Using the spin of an open shell in a 2-RDM bound: 7 electrons in 7 orbitals of the radical cation of 2H-azirine

C₂H₃N⁺, the radical cation of 2H-azirine (SMILES C1C=N1, with its heavy atoms numbered from the left). Its heavy atoms lie in the xy plane. Bond lengths in Å: C1–C2 1.65; C2–N 1.21; C1–N 1.41; C1–H5 1.09. We keep 7 electrons in 7 localized ROHF/def2-SVP orbitals of the doublet, and freeze the other 14. Filled in the mean field: 1 = σ(C1–C2–N), 2 = σ(C1–H5), 3 = πz(C2–N). Half filled: 4 = p(C1) + p(C2) + sp(N). Empty: 5 = πz*(C2–N), 6 = σ*(C1–C2), 7 = σ*(C1–H5).

H = Σ h_pq E_pq + ½ Σ (pq|rs)(E_pq E_rs − δ_qr E_ps), where E_pq = a_p†a_q + b_p†b_q, and a and b annihilate up and down electrons. Our bounds are for this finite model, defined by these rounded integrals, with h_pq = h_qp, (pq|rs) = (qp|rs) = (rs|pq) and all others zero. Repulsion integrals under 12 were replaced by their mean field. All energies are in millihartree.
h11 = −4093, h22 = −3372, h33 = −3249, h44 = −3077, h55 = −2804, h66 = −2866, h77 = −2413, h12 = −116, h13 = −30, h14 = 93, h16 = −131, h17 = −48, h23 = −94, h24 = 8, h26 = −36, h27 = −327, h35 = 192, h37 = −28, h46 = −94, h57 = −15, h67 = −21
(11|11) = 671, (11|22) = 381, (11|33) = 493, (11|44) = 474, (11|55) = 471, (11|66) = 517, (11|77) = 372, (22|22) = 725, (22|33) = 273, (22|44) = 356, (22|55) = 257, (22|66) = 407, (22|77) = 645, (33|33) = 539, (33|44) = 410, (33|55) = 518, (33|66) = 396, (33|77) = 268, (44|44) = 439, (44|55) = 407, (44|66) = 431, (44|77) = 342, (55|55) = 543, (55|66) = 419, (55|77) = 253, (66|66) = 548, (66|77) = 389, (77|77) = 637
(13|13) = 29, (14|14) = 71, (15|15) = 15, (16|16) = 78, (24|24) = 18, (26|26) = 25, (27|27) = 151, (34|34) = 12, (35|35) = 153, (45|45) = 15, (46|46) = 82, (56|56) = 16, (67|67) = 18
(11|14) = −20, (11|16) = 27, (11|23) = 18, (11|26) = 18, (11|27) = 84, (11|35) = −35, (22|12) = 14, (22|13) = 15, (22|14) = 13, (22|16) = 64, (22|17) = 24, (22|23) = −20, (22|24) = −12, (22|27) = 19, (22|35) = −16, (22|37) = 27, (22|46) = 95, (33|14) = −41, (33|16) = −20, (33|23) = 14, (33|27) = 37, (33|35) = −53, (33|37) = −27, (33|46) = −50, (33|57) = 13, (44|14) = −15, (44|16) = 16, (44|27) = 67, (44|35) = −39, (55|14) = −17, (55|16) = −44, (55|23) = 12, (55|27) = 34, (55|37) = −27, (55|46) = −71, (66|14) = 53, (66|26) = 19, (66|27) = 89, (66|35) = 54, (77|16) = 62, (77|17) = 18, (77|23) = −18, (77|27) = −14, (77|35) = −17, (77|37) = 29, (77|46) = 86
(13|56) = −13, (14|16) = −24, (14|26) = 12, (14|35) = 68, (16|27) = 26, (16|35) = −53, (16|46) = 61, (24|26) = 19, (24|67) = 12, (26|47) = 12, (26|67) = 18, (27|46) = 31, (35|46) = −28, (35|57) = −18

How cheaply can we narrow the window on the energy E of the lowest doublet, and how much comes from its spin alone? The variational 2-RDM (two-electron reduced density matrix) lower bound, or bootstrap, is a semidefinite program. Its unknowns are the one- and two-body moments (expectation values), and it minimizes ⟨H⟩ under conditions that the true state meets. The moments that it finds, the minimizer, need not be those of any state. They can be taken real, and averaged over spin rotations. For an open shell, averaging over rotations makes the program smaller but the bound weaker. We start with the sum rules ⟨N⟩ = 7, ⟨E_pq N⟩ = 7⟨E_pq⟩ and ⟨S²⟩ = ¾, and with ⟨O†O⟩ ≥ 0 for every O that removes two electrons (the P condition), adds two (Q) or moves one (G). Our plan from the start is to take the state with Sz = S in place of the average over rotations. In the first step we compare that with some cheap conditions, and then we set a target for the gap. At each later step we try further conditions, going on to larger ones, up to a limit, if none gains much. We shortlist them by their results, and from that list keep the cheapest that meets the target, or else the cheapest that gains at least nine tenths as much as the best.

For orbital 1, say, α1 = a1†a1, β1 = b1†b1, α1′ = 1 − α1, n1 = E11, m1 = 2 − n1, S1 is its spin, and s1 and d1 project on single and double occupation. A configuration lists the number of electrons in each orbital. The upper bound comes from a truncated configuration-interaction (CI) trial state, here multireference CISD (up to two electrons moved from 2221000, 2201200 or 2021002), at −15724.42. Its main configurations, with their weights rounded down, are 2221000 94.6%, 2201200 3.0%, 2021002 0.68%, 1212100 0.45%, 1211110 0.28%, 1220020 0.18%. We build several such states with the help of full CI, which is affordable here, and pick one with a small error. Full CI also guides the search, by showing how much is left to gain. Numbers are computed in floating point unless they are called proved. Proved bounds are rounded outwards. Unproved energies and gains can be off by 1 in their last digit, as we round them so that they add up. Working uses the printed numbers, an expectation value given without working uses the unrounded moments, and a 0 may be a small number rounded.

Step 1. P, Q and G give −15734.55, which leaves a gap of 10.13. We show a few of the moments, rounded, in units of 10⁻⁴. We mostly pick ones that differ a lot from the trial state's, or that a test below depends on.
moment | meaning | trial state | minimizer
d6 | σ*(C1–C2) doubly occupied | 37 | 101
m1n6 | holes in σ(C1–C2–N) times electrons in σ*(C1–C2) | 139 | 300
S3·S4 | spin correlation of πz(C2–N) and orbital 4 | 0 | 67
S4·S5 | spin correlation of orbital 4 and πz*(C2–N) | 0 | 135
S4·S6 | spin correlation of orbital 4 and σ*(C1–C2) | 1 | −44
S4·S7 | spin correlation of orbital 4 and σ*(C1–H5) | 0 | −73
E41E53 | electrons from σ(C1–C2–N) to orbital 4 and from πz(C2–N) to πz*(C2–N) | −942 | −1437
Against the trial state, the minimizer changes the terms of H that move no electrons by +16.3. Among the others, it saves most on moving two electrons from σ(C1–C2–N) and πz(C2–N) to orbital 4 and πz*(C2–N) (−6.7), then two electrons from σ(C1–C2–N) and orbital 4 to σ*(C1–C2) (−3.5), then an electron from orbital 4 to σ*(C1–C2) (−2.7).

In this step we search separately for inequalities that involve the total spin, and reserve up to two numbered tests for them, even if other kinds of test promise more. To find the other numbered tests, we scan thousands of simple inequalities and equations at the minimizer, and pick a few that it breaks, favouring short ones with a large estimated gain.

(1) Let T = S3 + S5, the spin of πz(C2–N) and πz*(C2–N), and R = S − T. They must couple to spin ½, so T·S = ½(S² + T² − R²) is 0 if T² = 0, and otherwise has these ranges: T² = ¾, −¼ to ¾; T² = 2, −½ to 1. So T² − T·S ≥ 0.
⟨T·R⟩ = ⟨S1·S3 + S2·S3 + S3·S4 + S3·S6 + S3·S7 + S1·S5 + S2·S5 + S4·S5 + S5·S6 + S5·S7⟩ = −7 + 0 + 67 + (−1) + (−7) + (−1) + (−2) + 135 + (−2) + 1 = 183
With T·S = T² + T·R, ⟨T² − T·S⟩ = ⟨−T·R⟩ = −183, which is impossible. The trial state gives 1.9.

(2) While σ*(C1–C2) holds one electron, the other orbitals have spin 0 or 1, to make ½ in all. Then S6·S = ½(S² + S6² − (S − S6)²) is ¾ or −¼. So S6·S ≥ −¼ s6.
⟨S6·S⟩ = ⟨¾ s6 + S1·S6 + S2·S6 + S3·S6 + S4·S6 + S5·S6 + S6·S7⟩ = ¾(19) + (−19) + (−1) + (−1) + (−44) + (−2) + (−2) ≈ −55
⟨¼ s6 + S6·S⟩ = ¼(19) + (−55) ≈ −50, which is impossible. The trial state gives 31. Mixing in 50/81 ≈ 62% of the trial state would repair it, so alone it can close at most that much of the gap.

(3) X = α4 + α6 − α1′ takes integer values, so X(X − 1) ≥ 0.
⟨½X(X − 1)⟩ = ⟨α1′ − α1′α4 − α1′α6 + α4α6⟩ = 88 − 72 − 81 + 24 = −41, which is impossible. The trial state gives 2.8.

Erdahl's T1 condition is ⟨O†O + OO†⟩ ≥ 0 for any sum O of products of three annihilators. The three-body terms cancel. T2 is like T1, but for products of a creator followed by two annihilators. Braces limit O to some orbitals. Three sets in braces give the orbitals for each of O's three factors.
A condition's cost is its number of Lagrange multipliers: one for an equation or inequality, and r(r + 1)/2 for each spin block with r rows, which makes 3724 for P, Q and G. Its least eigenvalue is that of its matrix at the current minimizer, in the moments' units, with a row for each distinct product of operators. Its gain is the rise in the bound when we add it and solve again.
Instead of averaging over rotations, we can take the member |ψ⟩ of the multiplet with Sz = S. Its up and down moments are then separate unknowns, the sum rules say that N↑ − 4, N↓ − 3 and S₊ = Σ a_p†b_p annihilate it, and each block has one change in Sz instead of one spin.
To search for good orbitals for a type of condition, we estimate the gains of many choices, solve with up to three of the most promising, and list the best. Other candidates may just take the orbitals of a numbered test. In all we solve with 13 conditions, and list 8.
condition | cost | least eigenvalue | gain
(2) alone | 1 | – | 0.10
(1) alone | 1 | – | 0.61
(3) alone | 1 | – | 0.83
T1 on {2,6}{1,2,4,7}{2,4,6,7} | 510 | −50 | 2.60
T2 on {2,3,4,5} | 2380 | −155 | 0.85
T1 on {1,2,3,4,6,7} | 2695 | −60 | 3.98
T2 on {1,2,6,7}†{2,6,7}{1,4,6,7} | 3906 | −52 | 1.91
P, Q and G for Sz = S | 10675 | – | 5.48
Taking Sz = S gains most in this table, but we put a low cap on the others' cost. Adding all of T1 instead would gain 5.65 at a cost of 6958. As planned, we take Sz = S from now on, and the gap falls to 4.65. We set a target of 1.

Step 2.
moment | meaning | trial state | minimizer
d7 | σ*(C1–H5) doubly occupied | 72 | 80
m1n6 | holes in σ(C1–C2–N) times electrons in σ*(C1–C2) | 139 | 207
m3n7 | holes in πz(C2–N) times electrons in σ*(C1–H5) | 12 | 182
α3 − β3 | spin density of πz(C2–N) | 1 | 38
α4 − β4 | spin density of orbital 4 | 9906 | 9833

The negative eigenvalues of the whole T1 matrix, over spin orbitals, add up to −1370 in those units, with most weight on products of the orbitals 156 (6%), 237 (5%), 267 (5%) and 146 (5%). Those of T2 add up to −6499, led by 5†35 (2%), 3†16 (2%), 7†27 (2%) and 3†35 (2%).

(4) X = β1′ + β7 − α7 takes integer values, so X(X − 1) ≥ 0.
⟨½X(X − 1)⟩ = ⟨α7 − β1′α7 + β1′β7 − α7β7⟩ = 91 − 44 + 13 − 80 = −20, which is impossible. The trial state gives 5. So alone it can close at most 20/25 ≈ 80% of the gap.

(5) In a doublet, the spins of σ(C1–C2–N) and orbital 4 are correlated equally along every axis, since 3 S1z S4z − S1·S4 has spin 2, which can't couple ½ to ½.
⟨3 S1z S4z − S1·S4⟩ = ⟨−½ α1′α4 + ½ β1′α4 + ½ α1′β4 + a1†b4†b1a4 − ½ β1′β4⟩ = −½(40) + ½(79) + ½(12) + 4 − ½(86) = −13.5, which is impossible.

(6) This tests the amplitude for moving an electron from orbital 4 to σ*(C1–C2) with the T1 operators u = b1b4a6, v = b1a4b6 and w = b1a6b6, writing (u,v) for ⟨u†v + vu†⟩.
(u,u) = ⟨β1β4α6 + β1′β4′α6′⟩ = ⟨β1′ − β1′β4 − β1′α6 + β4α6⟩ = 115 − 86 − 61 + 27 = −5, which is already impossible
(v,v) = ⟨β1α4β6 + β1′α4′β6′⟩ = ⟨β1′ − β1′α4 − β1′β6 + α4β6⟩ = 115 − 79 − 75 + 36 = −3, which is already impossible
(w,w) = ⟨β1α6β6 + β1′α6′β6′⟩ = ⟨β1′ − β1′α6 − β1′β6 + α6β6⟩ = 115 − 61 − 75 + 60 = 39
(u,v) = ⟨−a4†b6†b4a6⟩ = 1
(u,w) = ⟨b6†b4β1′ − b6†b4α6⟩ = −26 − 4 = −30
(v,w) = ⟨−a6†a4β1′ + a6†a4β6⟩ = −10 + 5 = −5
For O = 2u + v + w, (O,O) = 4(−5) + (−3) + 39 + 4(1) + 4(−30) + 2(−5) = −110, which is impossible. The trial state gives 18.4. So alone it can close at most 110/128.4 ≈ 86% of the gap.

We can ask that a few orbitals have a positive reduced density matrix, with only the electron numbers and spins that the other orbitals can complete. Its higher moments are new unknowns, shared with any other condition on those orbitals. Spin-resolved P, Q and G count only the part of O|ψ⟩ whose spin equals its Sz = M ≥ 0. With O′ = [S₊, O] and O″ = [S₊, O′], its squared norm is ⟨O†O⟩ − ⟨O′†O′⟩/(2M + 2) + ⟨O″†O″⟩/(2(2M + 2)(2M + 3)). The quadrupole sum rules say that all two-body operators of spin 2 have zero expectation in a doublet.
We solve with 14 conditions, and list 11.
condition | cost | least eigenvalue | gain
(4) alone | 1 | – | 0.04
(6) alone | 1 | – | 0.14
density matrix of {1,7} | 26 | – | 0.04
quadrupole sum rules | 231 | – | 0.49
density matrix of {1,4,6} | 232 | – | 0.75
T2 on {3,5}†{1,4}{1,6} | 462 | −29 | 0.43
density matrices of all pairs | 546 | – | 0.08
spin-resolved Q | 1456 | −7.3 | 0.06
spin-resolved P | 1456 | −21 | 0.27
T1 on {1,2,4,6,7} | 2660 | −32 | 1.62
spin-resolved G | 6076 | −30 | 0.85
We keep T1 on {1,2,4,6,7}, and the gap falls to 3.03.

Step 3.
moment | meaning | trial state | minimizer
m3n7 | holes in πz(C2–N) times electrons in σ*(C1–H5) | 12 | 193
n5n7 | electrons in πz*(C2–N) times electrons in σ*(C1–H5) | 11 | 178
α3 − β3 | spin density of πz(C2–N) | 1 | 31
α4 − β4 | spin density of orbital 4 | 9906 | 9849
E41E53 | electrons from σ(C1–C2–N) to orbital 4 and from πz(C2–N) to πz*(C2–N) | −942 | −1103

The negative eigenvalues of T1 add up to −982, led by 156 (9%), 237 (9%), 456 (6%) and 357 (4%). Those of T2 add up to −4449, led by 5†35 (3%), 5†37 (3%), 3†16 (3%) and 3†35 (2%).

(7) In a doublet, the spins of πz(C2–N) and πz*(C2–N) are correlated equally along every axis, since 3 S3z S5z − S3·S5 has spin 2, which can't couple ½ to ½.
⟨3 S3z S5z − S3·S5⟩ = ⟨−½ α3′α5 + ½ β3′α5 + ½ α3′β5 + a3†b5†b3a5 − ½ β3′β5⟩ = −½(386) + ½(332) + ½(332) + 49 − ½(386) = −5, which is impossible.

T2′ extends T2 by letting each of its two squares add its own single annihilators, on any of the same orbitals, to O.
We solve with 18 conditions, and list 12. From a long list like this one we also drop some at random, but never the best of all.
condition | cost | least eigenvalue | gain
quadrupole sum rules | 231 | – | 0.33
density matrices of all pairs | 546 | – | 0.02
T2 on {2,3,7}†{5}{1,2,3} | 846 | −19 | 0.15
T2 on {1,4,6} | 1422 | −12 | 0.16
spin-resolved Q | 1456 | −9.0 | 0.04
spin-resolved P | 1456 | −8.0 | 0.10
T1 on {2,3,4,5,7} | 2660 | −27 | 0.34
spin-resolved G | 6076 | −16 | 0.40
T2′ on {1,2,3,4,5,7}†{3,5}{3,4,5} | 6504 | −34 | 0.17
T1 on {1,2,3,4,5,6} | 8610 | −33 | 0.83
T2 on {1,3,4,5,6}†{1,3,4}{3,5,6} | 17390 | −33 | 0.56
all of T1 | 23016 | −41 | 1.43
We keep all of T1, and the gap falls to 1.60.

Step 4.
moment | meaning | trial state | minimizer
m2m3 | holes in σ(C1–H5) times holes in πz(C2–N) | 15 | 142
m2n5 | holes in σ(C1–H5) times electrons in πz*(C2–N) | 16 | 150
α4 − β4 | spin density of orbital 4 | 9906 | 9877
α5 − β5 | spin density of πz*(C2–N) | −1 | 6
E41E53 | electrons from σ(C1–C2–N) to orbital 4 and from πz(C2–N) to πz*(C2–N) | −942 | −1031
Against the trial state, the minimizer changes the terms of H that move no electrons by +3.72. Among the others, it saves most on moving two electrons from σ(C1–C2–N) and πz(C2–N) to orbital 4 and πz*(C2–N) (−1.21), then two electrons from σ(C1–C2–N) and πz(C2–N) to πz*(C2–N) and σ*(C1–C2) (−0.72), then a pair from πz(C2–N) to πz*(C2–N) (−0.53).

The whole T1 matrix has hardly any negative part. The negative eigenvalues of T2 add up to −505, led by 5†35 (10%), 3†35 (6%), 7†27 (5%) and 5†55 (3%).

We solve with 12 conditions, and list 10.
condition | cost | least eigenvalue | gain
quadrupole sum rules | 231 | – | 0.08
density matrix of {1,4,6} | 232 | – | 0.05
density matrices of all pairs | 546 | – | 0.00
spin-resolved P | 1456 | −0.55 | 0.00
spin-resolved Q | 1456 | −0.93 | 0.00
T1 on {1,2,3,4,5} | 2660 | 0.19 | 0.00
spin-resolved G | 6076 | −2.2 | 0.05
T1 on {1,2,3,4,5,6} | 8610 | 0.01 | 0.00
T2 on {1,2,3,4,5,6}†{1,3,5}{3,4,5} | 15852 | −6.3 | 0.10
T2 on {1,3,4,5,6,7}†{1,4,5,6}{1,3,4,5,6} | 45480 | −9.8 | 0.31
The last addition has cut the gain of spin-resolved P from 0.10 to 0.00. We keep T2 on {1,3,4,5,6,7}†{1,4,5,6}{1,3,4,5,6}, and the gap falls to 1.29.

Step 5.
moment | meaning | trial state | minimizer
m2m3 | holes in σ(C1–H5) times holes in πz(C2–N) | 15 | 127
m2n5 | holes in σ(C1–H5) times electrons in πz*(C2–N) | 16 | 136
α3 − β3 | spin density of πz(C2–N) | 1 | 9
α4 − β4 | spin density of orbital 4 | 9906 | 9880
E41E53 | electrons from σ(C1–C2–N) to orbital 4 and from πz(C2–N) to πz*(C2–N) | −942 | −1006

The negative eigenvalues of T2 add up to −381, led by 5†35 (10%), 7†27 (6%), 3†35 (6%) and 5†55 (4%).

condition | cost | least eigenvalue | gain
quadrupole sum rules | 231 | – | 0.06
density matrices of all pairs | 546 | – | 0.00
spin-resolved Q | 1456 | −0.39 | 0.01
spin-resolved P | 1456 | −0.25 | 0.01
spin-resolved G | 6076 | −1.5 | 0.05
T2 on {1,2,3,4,5,6}†{1,3,5}{3,4,5} | 15852 | −2.6 | 0.02
T2 on {1,2,4,6,7} | 33350 | −6.0 | 0.12
T2 on {1,2,3,4,6,7}†{2,4,6,7}{1,2,4,6,7} | 45480 | −6.9 | 0.16
We keep T2 on {1,2,3,4,6,7}†{2,4,6,7}{1,2,4,6,7}, and the gap falls to 1.13.

Step 6.
moment | meaning | trial state | minimizer
m2m3 | holes in σ(C1–H5) times holes in πz(C2–N) | 15 | 100
m2n5 | holes in σ(C1–H5) times electrons in πz*(C2–N) | 16 | 103
α1 − β1 | spin density of σ(C1–C2–N) | 66 | 73
α4 − β4 | spin density of orbital 4 | 9906 | 9883
E41E53 | electrons from σ(C1–C2–N) to orbital 4 and from πz(C2–N) to πz*(C2–N) | −942 | −1003

The negative eigenvalues of T2 add up to −205, led by 5†35 (14%), 3†35 (9%), 7†27 (5%) and 5†55 (4%).

We solve with 9 conditions, and list 8.
condition | cost | least eigenvalue | gain
quadrupole sum rules | 231 | – | 0.02
density matrix of {1,2,3} | 232 | – | 0.00
density matrices of all pairs | 546 | – | 0.00
spin-resolved Q | 1456 | −0.26 | 0.00
spin-resolved P | 1456 | −0.15 | 0.00
spin-resolved G | 6076 | −1.1 | 0.02
T2 on {1,3,4,5,6} | 33350 | −1.4 | 0.01
T2 on {1,3,4,5,6,7}†{3,5}{1,2,3,4,5,6} | 33420 | −5.9 | 0.16
We keep T2 on {1,3,4,5,6,7}†{3,5}{1,2,3,4,5,6}, and the gap falls to 0.97.

That meets the target. All three spin-resolved conditions and the quadrupole sum rules, in place of our additions, would leave 3.21. Leaving out each addition in turn would lose 0.00, 0.28, 0.04, 0.16 and 0.16. So T1 on {1,2,4,6,7}, the costliest that the target can spare, could now be dropped, which would save 2660 and leave a gap of 0.97. For comparison, P, Q and G for Sz = S would leave 1.60 with all of T1 at a cost of 23016, or 0.25 with all of T2′ at a cost of 276276.

For the conditions that we kept, the Lagrange multipliers write H as a constant plus terms with nonnegative expectation values (a sum-of-squares certificate, too long to print). Rounding them and the trial state, checking in exact arithmetic and rounding the result outwards proves −15725.40 ≤ E ≤ −15724.42.
Evaluating the certificate in the trial state shows where the remaining gap is, rounded so as to add up: 0.02 in P, 0.05 in Q, 0.35 in G, 0.15 in all of T1, 0.11 in T2 on {1,3,4,5,6,7}†{1,4,5,6}{1,3,4,5,6}, 0.15 in T2 on {1,2,3,4,6,7}†{2,4,6,7}{1,2,4,6,7} and 0.14 in T2 on {1,3,4,5,6,7}†{3,5}{1,2,3,4,5,6}. The other condition has under 0.01. Full CI gives −15724.58, so 0.16 of the gap is the trial state's own error.